Sharing out the kinetic energy in H₉⁸⁺ as a capped square antiprism

Nuclei 1–4 (charge 1) are at height z = 0.48, 0.84 from the z axis, at azimuths 0°, 90°, 180° and 270°; nuclei 5–8 (charge 1) are at height z = −0.48, 0.84 from the z axis, at azimuths 45°, 135°, 225° and 315°; nucleus 9 (charge 1) is at (0,0,1.2). They are held fixed. An electron in ℝ³, at distances r₁, …, r₉ from them, has H = −½Δ − 1/r₁ − … − 1/r₉ in atomic units. How well do fragments of fewer than 9 nuclei bound its ground energy E from below?

Bounds are rounded outwards (lower ones down, upper ones up). Gaps, and the percentages of them closed, come from the printed bounds.

The point group C₄v makes the sites within {1–4} and {5–8} equivalent. The distances are
site | to 1–4 | to 5–8 | to 9
1 | 1.19 (×2), 1.68 | 1.16 (×2), 1.83 (×2) | 1.11
5 | 1.16 (×2), 1.83 (×2) | 1.19 (×2), 1.68 | 1.88
9 | 1.11 (×4) | 1.88 (×4) | –

If H is an average of Hamiltonians with charges on fewer sites, E is at least the average of their ground energies, since H's ground state is a trial state for each of these fragments. If each fragment's weight is shared among its images under C₄v, it's enough to match the total charges 4 on {1–4}, 4 on {5–8} and 1 on {9}. Single atoms do best with charge 9 each and the weights 4/9, 4/9 and 1/9, which gives E ≥ −40.5. For more sites, a search with linear programs picks weights, and charges in steps of 0.5. Beyond pairs it skips some sets of sites, favouring the most spread out. Pairs are certified in spheroidal coordinates, larger fragments by Birman–Schwinger.

With nearest-neighbour pairs:
−½Δ − 4/r₁ − 5/r₅ (sites 1.16 apart) ≥ −16.02, weight 2/5
−½Δ − 4.5/r₁ − 5/r₅ ≥ −16.49, weight 2/5
−½Δ − 3/r₁ − 5/r₉ (sites 1.11 apart) ≥ −15.25, weight 1/5
The charges add up: (2/5)(4) + (2/5)(4.5) + (1/5)(3) = 4 on {1–4}; (2/5)(5) + (2/5)(5) = 4 on {5–8}; (1/5)(5) = 1 on {9}. So E ≥ −(2/5)(16.02) − (2/5)(16.49) − (1/5)(15.25) ≥ −16.06.

With all pairs:
−½Δ − 4.5/r₁ − 4.5/r₃ (sites 1.68 apart) ≥ −12.88, weight 1/9
−½Δ − 4.5/r₁ − 4.5/r₆ (sites 1.83 apart) ≥ −12.64, weight 2/3
−½Δ − 4.5/r₅ − 4.5/r₉ (sites 1.88 apart) ≥ −12.56, weight 2/9
The charges add up: (1/9)(9) + (2/3)(4.5) = 4 on {1–4}; (2/3)(4.5) + (2/9)(4.5) = 4 on {5–8}; (2/9)(4.5) = 1 on {9}. So E ≥ −(1/9)(12.88) − (2/3)(12.64) − (2/9)(12.56) ≥ −12.65.

With triples:
−½Δ − 2.5/r₁ − 2.5/r₂ − 3/r₇ (sites 1.19, 1.83, 1.83 apart) ≥ −7.59, weight 2/9
−½Δ − 3/r₁ − 3.5/r₃ − 3/r₅ (sites 1.68, 1.16, 1.83 apart) ≥ −9.90, weight 4/9
−½Δ − 3/r₅ − 3/r₇ − 3/r₉ (sites 1.68, 1.88, 1.88 apart) ≥ −8.25, weight 1/3
The charges add up: (2/9)(5) + (4/9)(6.5) = 4 on {1–4}; (2/9)(3) + (4/9)(3) + (1/3)(6) = 4 on {5–8}; (1/3)(3) = 1 on {9}. So E ≥ −(2/9)(7.59) − (4/9)(9.90) − (1/3)(8.25) ≥ −8.84.

With quadruples:
−½Δ − 2.5/r₁ − 2/r₂ − 2/r₃ − 2.5/r₇ (sites 1.19, 1.68, 1.83, 1.19, 1.83, 1.16 apart) ≥ −8.27, weight 1/4
−½Δ − 2.5/r₁ − 2.5/r₃ − 2.5/r₅ − 2.5/r₇ (sites 1.68, 1.16, 1.83, 1.83, 1.16, 1.68 apart) ≥ −9.13, weight 11/40
−½Δ − 2/r₁ − 2/r₆ − 2/r₇ − 2/r₉ (sites 1.83, 1.83, 1.11, 1.19, 1.88, 1.88 apart) ≥ −6.72, weight 3/8
−½Δ − 2.5/r₁ − 2.5/r₆ − 2.5/r₇ − 2.5/r₉ ≥ −8.95, weight 1/10
The charges add up: (1/4)(6.5) + (11/40)(5) + (3/8)(2) + (1/10)(2.5) = 4 on {1–4}; (1/4)(2.5) + (11/40)(5) + (3/8)(4) + (1/10)(5) = 4 on {5–8}; (3/8)(2) + (1/10)(2.5) = 1 on {9}. So E ≥ −(1/4)(8.27) − (11/40)(9.13) − (3/8)(6.72) − (1/10)(8.95) ≥ −8.00.

All 9 nuclei together, with 13 Sturmian shells each, give −7.2989 ≤ E ≤ −7.2960 in 2.6 s. Gaps are measured from −7.2960.
fragments | site sets tried | lower | gap/(−E) | previous gap closed | added time
atoms | 3 | −40.5 | 455% | – | –
nearest-neighbour pairs | 2 | −16.06 | 120% | 74% | 0.6 s
all pairs | 8 | −12.65 | 73% | 39% | 0.6 s
triples | 7 | −8.84 | 21% | 71% | 16 s
quadruples | 6 | −8.00 | 9.6% | 54% | 26 s

By weight, the chosen pairs are 1.82 apart, against 1.45 over all 36 pairs. Searching again without one pair and its equivalents takes −12.65 to −13.13 for {5,9}, −12.81 for {1,6} and −12.81 for {1,3}. The pair bound lets each fragment choose its own state, with these uncertified moments:
state | ⟨−½Δ⟩ | ⟨1/r⟩ at 1–4 | ⟨1/r⟩ at 5–8 | ⟨1/r⟩ at 9
{1,3}, charges 4.5, 4.5 | 9.77 | 2.52 | – | –
{1,6}, charges 4.5, 4.5 | 9.89 | 2.50 | 2.50 | –
{5,9}, charges 4.5, 4.5 | 9.92 | – | 2.50 | 2.50
all 9 | 1.3 | 1.03 | 0.893 | 0.949
On average they pay 9.88 of kinetic energy for 22.5 of attraction, where the real state pays 1.3 for 8.6.

The nuclei repel by at least 26.16, so the −16.06 from nearest-neighbour pairs, unlike the atoms' bound, puts this geometry above −0.5, the energy of hydrogen and 8 distant bare nuclei.